Handy–Bessis bounds for the asymmetric double well 2x⁸ + 6x³ − 2x

A particle on the whole line has H = ½p² + V, with V = 2x⁸ + 6x³ − 2x and ħ = m = 1. V has a local minimum of −2.00 at x ≈ −1.00; a local minimum of −0.444 at x ≈ 0.333; a local maximum of 0.445 at x ≈ −0.334. Bound the lowest level, E₀.

Bounds, including derived ones, are rounded outwards (lower ones down, upper ones up). Widths come from the printed numbers.

The lowest state has no node, so μₜ = ∫xᵗψ dx are the moments of a positive measure. For a test function h, (H − E)h = R with
  R = −0.5h″ + (2x⁸ + 6x³ − 2x − E)h.
At E = E₀, ∫Rψ dx = 0. Taking h = xᵗ gives
  2μₜ₊₈ + 6μₜ₊₃ − 2μₜ₊₁ − Eμₜ − 0.5t(t − 1)μₜ₋₂ = 0
With μ₀ = 1, in terms of E, μ₁, μ₂, μ₃, μ₄, μ₅ and μ₆,
  μ₈ = 0.5E + μ₁ − 3μ₃
  μ₉ = 0.5Eμ₁ + μ₂ − 3μ₄
  μ₁₀ = 0.5 + 0.5Eμ₂ + μ₃ − 3μ₅
  μ₁₁ = 1.5μ₁ + 0.5Eμ₃ + μ₄ − 3μ₆

Their Hankel matrix must be positive. For instance,
  μ₆μ₈ − μ₇² = 0.5Eμ₆ + μ₁μ₆ − 3μ₃μ₆ − μ₇² ≥ 0
  μ₈μ₁₀ − μ₉² = 0.25E + 0.5μ₁ + 0.25E²μ₂ − 1.5μ₃ + 0.5Eμ₃ − 1.5Eμ₅ − 0.25E²μ₁² − 0.5Eμ₁μ₂ + μ₁μ₃ + 3Eμ₁μ₄ − 3μ₁μ₅ − μ₂² − 1.5Eμ₂μ₃ + 6μ₂μ₄ − 3μ₃² + 9μ₃μ₅ − 9μ₄² ≥ 0
Where that fails, some h has R > 0, which the integral above forbids at E₀. At E = −0.4,
  h = x⁶ + x⁵ − 3x⁴ − 2x³ + x² + 0.6x + 4
  h″ = 30x⁴ + 20x³ − 36x² − 12x + 2
  R = 2x¹⁴ + 2x¹³ − 6x¹² − 4x¹¹ + 2x¹⁰ + 7.2x⁹ + 14x⁸ − 20x⁷ − 13.6x⁶ + 12.4x⁵ − 8.6x⁴ + 11.2x³ + 17.2x² − 1.76x + 0.6
R is positive, with minimum 0.47 at x ≈ −0.967. As h > 0 too, the local energy E + R/h exceeds E, and E₀ > −0.4 (Barta).
At E = 2,
  h = x⁶ − 10x⁴ + 30x² − 20
  h″ = 30x⁴ − 120x² + 60
  R = 2x¹⁴ − 20x¹² + 60x¹⁰ + 6x⁹ − 40x⁸ − 62x⁷ − 2x⁶ + 200x⁵ + 5x⁴ − 180x³ + 40x + 10
R is positive, with minimum 2.4 at x ≈ −0.294. Here h changes sign at x ≈ ±0.962. Kept only where h < 0, so that hR < 0, the test function is a trial state of energy below E, so E₀ < 2.
The table has the best bounds found as more moments are used, each with an exactly checked h. Diagonalization guides the search for E. The interval's width is relative to the first excitation energy, E₁ − E₀ ≈ 1.90.

moments up to | matrix size | E₀ | width | seconds
x⁸ | 5 | ≥ −2.01 | — | 0.02
x¹⁰ | 6 | ≥ −2.01 | — | 0.02
x¹² | 7 | ≥ −1.33 | — | 0.03
x¹⁴ | 8 | [−0.11, 1.43] | 0.81 | 0.04
x¹⁶ | 9 | [0.26, 0.96] | 0.37 | 0.04
x²⁰ | 11 | [0.43, 0.63] | 0.11 | 0.06
x²⁴ | 13 | [0.523, 0.562] | 0.021 | 0.09
x²⁸ | 15 | [0.5432, 0.551] | 0.0041 | 0.1
x³² | 17 | [0.5448, 0.54620] | 7.4×10⁻⁴ | 0.2
x⁴⁰ | 21 | [0.545797, 0.545841] | 2.3×10⁻⁵ | 0.4

Any positive factor may multiply both the measure and the test function, which changes the recursion. With moments up to x²⁰, and factors scaled to the diagonalized state's size:

factor | E₀ | width
exp(−0.3x²) | [0.42, 0.60] | 0.095
exp(−0.8x²) | [0.44, 0.594] | 0.081
exp(−2x²) | [0.504, 0.64] | 0.072
exp(−0.2x⁴) | [0.49, 0.565] | 0.039
exp(−0.5x⁴) | [0.536, 0.560] | 0.013
exp(−1.3x⁴) | [−14.66, 0.63] | 8.0

With the factor exp(−0.5x⁴),
  R = −0.5h″ + 2x³h′ + (2x⁸ − 2x⁶ + 6x³ + 3x² − 2x − E)h
  2μₜ₊₈ − 2μₜ₊₆ + 6μₜ₊₃ + (2t + 3)μₜ₊₂ − 2μₜ₊₁ − Eμₜ − 0.5t(t − 1)μₜ₋₂ = 0
At E = −0.2,
  h = x⁴ − 2x³ − 5x + 12
  h′ = 4x³ − 6x² − 5
  h″ = 12x² − 12x
  R = 2x¹² − 4x¹¹ − 2x¹⁰ − 6x⁹ + 24x⁸ + 16x⁷ − 25x⁶ − 20x⁵ − 25.8x⁴ + 46.6x³ + 40x² − 19x + 2.4
R is positive, with minimum 0.51 at x ≈ 0.187. Also h > 0, so E₀ > −0.2.
At E = 0.62,
  h = x⁸ + 10x⁷ + 100x⁶ − 120x⁵ − 250x⁴ + 220x³ + 237x² + 150x − 454
  h′ = 8x⁷ + 70x⁶ + 600x⁵ − 600x⁴ − 1000x³ + 660x² + 474x + 150
  h″ = 56x⁶ + 420x⁵ + 3000x⁴ − 2400x³ − 3000x² + 1320x + 474
  R = 2x¹⁶ + 20x¹⁵ + 198x¹⁴ − 260x¹³ − 700x¹² + 686x¹¹ + 1053x¹⁰ + 628x⁹ − 622.62x⁸ − 3566.2x⁷ − 372x⁶ + 3766.4x⁵ + 774x⁴ − 1384.4x³ − 308.94x² + 155x + 44.48
R is positive, with minimum 2.4 at x ≈ 0.541. Here h changes sign at x ≈ −1.58 and 1.27, so E₀ < 0.62.

moments up to | E₀ with this factor | width | seconds
x⁸ | ≥ −1.43 | — | 0.02
x¹⁰ | [−0.34, 1.46] | 0.95 | 0.03
x¹² | [0.04, 1.45] | 0.74 | 0.03
x¹⁴ | [0.23, 0.62] | 0.21 | 0.04
x¹⁶ | [0.47, 0.596] | 0.066 | 0.05
x²⁰ | [0.536, 0.560] | 0.013 | 0.07
x²⁴ | [0.5442, 0.5464] | 0.0012 | 0.1
x²⁸ | [0.545795, 0.54593] | 7.1×10⁻⁵ | 0.2
x³² | [0.545809, 0.5458294] | 1.1×10⁻⁵ | 0.2
x⁴⁰ | [0.54582686, 0.54582703] | 8.9×10⁻⁸ | 0.4

Perturbation theory about the oscillator 8x², whose lowest state is exp(−2x²), multiplies that state by 1 + h₁ + h₂ + …, with
  h₁ = (768x + 5829x² − 3072x³ − 420x⁴ − 448x⁶ − 384x⁸)/6144
Its partial sums, of the terms as rounded, compare with the best bounds on E₀ as follows.

order | energy term | sum | (sum − nearer bound)/(E₁ − E₀)
0 and 1 | 2153/2048 ≈ 1.051 | 1.051 | 0.27
2 | ≈ −0.217 | 0.834 | 0.15
3 | ≈ −0.053 | 0.781 | 0.12
4 | ≈ −0.479 | 0.302 | −0.13
5 | ≈ 7.959 | 8.261 | 4.1
6 | ≈ −261.075 | −252.814 | −130

Let E* be the lowest level for V = 2x⁸ + 6x³ − x. With test functions exp(−0.5x⁴) h,
  R = −0.5h″ + 2x³h′ + (2x⁸ − 2x⁶ + 6x³ + 3x² − x − E)h
  2μₜ₊₈ − 2μₜ₊₆ + 6μₜ₊₃ + (2t + 3)μₜ₊₂ − μₜ₊₁ − Eμₜ − 0.5t(t − 1)μₜ₋₂ = 0
  μ₈ = 0.5E + 0.5μ₁ − 1.5μ₂ − 3μ₃ + μ₆
  μ₉ = 0.5Eμ₁ + 0.5μ₂ − 2.5μ₃ − 3μ₄ + μ₇
  μ₁₀ = 0.5 + 0.5E + 0.5μ₁ − 1.5μ₂ + 0.5Eμ₂ − 2.5μ₃ − 3.5μ₄ − 3μ₅ + μ₆
At E = −1,
  h = x² + 1.5
  h′ = 2x
  h″ = 2
  R = 2x¹⁰ + x⁸ − 3x⁶ + 6x⁵ + 7x⁴ + 8x³ + 5.5x² − 1.5x + 0.5
R is positive, with minimum 0.41 at x ≈ 0.108. Also h > 0, so E* > −1.
At E = 0.23,
  h = x⁶ − 0.3x⁵ − 1.8x⁴ + 0.7x³ + 0.6x² + 2.5x − 2.7
  h′ = 6x⁵ − 1.5x⁴ − 7.2x³ + 2.1x² + 1.2x + 2.5
  h″ = 30x⁴ − 6x³ − 21.6x² + 4.2x + 1.2
  R = 2x¹⁴ − 0.6x¹³ − 5.6x¹² + 2x¹¹ + 4.8x¹⁰ + 9.6x⁹ + 6.6x⁸ − 20.7x⁷ − 10.13x⁶ + 11.769x⁵ + 3.914x⁴ − 1.461x³ + 0.062x² + 0.025x + 0.021
R is positive, with minimum 0.020 at x ≈ −0.0589. Here h changes sign at x ≈ −1.60 and 1.00, so E* < 0.23.
Moments up to x⁴⁰ put E* in [0.13401780, 0.13401809], and E* − E₀ in [−0.41180923, −0.41180877].